Two equal rooms joined by three doors

The hard box 0 < x < 4, 0 < y < 5 has a thin hard wall at x = 2, open for 0 < y < 1, 2 < y < 3 and 4 < y < 5. Bound the lowest levels of the continuum −∇².

Bounds, including those on the lowest level's shift, are rounded outwards (lower ones down, upper ones up). Gaps and the shift come from the printed numbers.

Without the wall, the first levels are 41π²/400 = 1.012 and 89π²/400 = 2.196. With the doors shut, the first is 29π²/100 = 2.86219. At energy E, the mode sin qy with q = mπ/5 has κ = √(q² − E), and with unit value at the wall and zero at both ends, its slope drops there by D = 2κ coth 2κ.

Weinstein's method lowers the levels by relaxing ψ = 0 on the wall to the single condition ∫gψ dy = 0. Take g = 6 on (1, 1.25), 5 on (1.25, 1.75), 12 on (1.75, 2), 12 on (3, 3.25), 5 on (3.25, 3.75) and 6 on (3.75, 4), so that G = ∫g sin qy dy = [6 cos(q) − cos(5q/4) + 7 cos(7q/4) − 12 cos(2q) + 12 cos(3q) − 7 cos(13q/4) + cos(15q/4) − 6 cos(4q)]/q. At E = 2.19:

m | κ | D | G | G²/D ≤
1 | 1.33986i | −5.383 | 11.5124 | −24.62
3 | 1.1675 | 2.379 | 1.748 | 1.29
5 | 2.7712 | 5.5426 | −7.8579 | 11.15
7 | 4.142 | 8.284 | 3.748 | 1.70
9 | 5.458 | 10.92 | −2.051 | 0.39
11 | 6.751 | 13.50 | 2.341 | 0.41
13 | 8.033 | 16.07 | 1.828 | 0.21
15 | 9.308 | 18.62 | −5.020 | 1.36
17 | 10.58 | 21.16 | 2.633 | 0.33
19 | 11.846 | 23.69 | −0.222 | 0.01

The modes that the table skips have G = 0. The later terms add at most 0.66, for a total of at most −7.11. A negative total means that the constraint removes the one level below E, so λ₁ ≥ 2.19. From above, let ψ solve −∇²ψ = Eψ in each room. Across the doors it is piecewise linear, with 0 at the ends and 1 at 0.5, 3 at 2.5 and 1 at 4.5. Its transform is F = [4 sin(q/2) − 2 sin(q) − 6 sin(2q) + 12 sin(5q/2) − 6 sin(3q) − 2 sin(4q) + 4 sin(9q/2)]/q². At E = 2.52:

m | κ | D | F | F²D ≤
1 | 1.45781i | −12.682 | 1.7942 | −40.82
3 | 1.0164 | 2.104 | −0.641 | 0.87
5 | 2.711 | 5.422 | 2.0264 | 22.27
7 | 4.102 | 8.204 | −0.4537 | 1.69
9 | 5.4275 | 10.855 | 0.8830 | 8.47
11 | 6.7267 | 13.453 | −0.5911 | 4.71
13 | 8.012 | 16.02 | 0.132 | 0.28
15 | 9.290 | 18.58 | −0.225 | 0.95
17 | 10.563 | 21.13 | 0.020 | 0.01
19 | 11.83 | 23.66 | −0.005 | 0.01

The modes that the table skips have F = 0. The later terms add at most 1.13, for a total of at most −0.43. This has the sign of ∫|∇ψ|² − Eψ², so λ₁ ≤ 2.52. With several functions of each kind the sums become matrices, whose negative eigenvalues count the levels. The first row below starts afresh, with a constant g on each piece of wall and a single hat function in each door, and later rows subdivide these, most finely near the wall's tips. Levels that the first row already fixes to within 0.05% are left out.

functions g, ψ | λ₁ | λ₃ | λ₅ | λ₁'s gap/shift | time
2, 3 | 2.22 to 2.52 | 3.60 to 3.85 | 4.29 to 5.33 | 63% | 0.2 s
8, 7 | 2.33 to 2.45 | 3.696 to 3.773 | 5.01 to 5.20 | 25% | 0.2 s
16, 17 | 2.372 to 2.399 | 3.718 to 3.738 | 5.079 to 5.123 | 5.7% | 0.3 s
36, 41 | 2.3836 to 2.3857 | 3.726 to 3.728 | 5.099 to 5.103 | 0.44% | 0.7 s

The shift of λ₁ from the shut room is 0.4764 to 0.4786, and the table divides by the first. This shift is also the splitting from the lowest odd state, since that ignores the doors.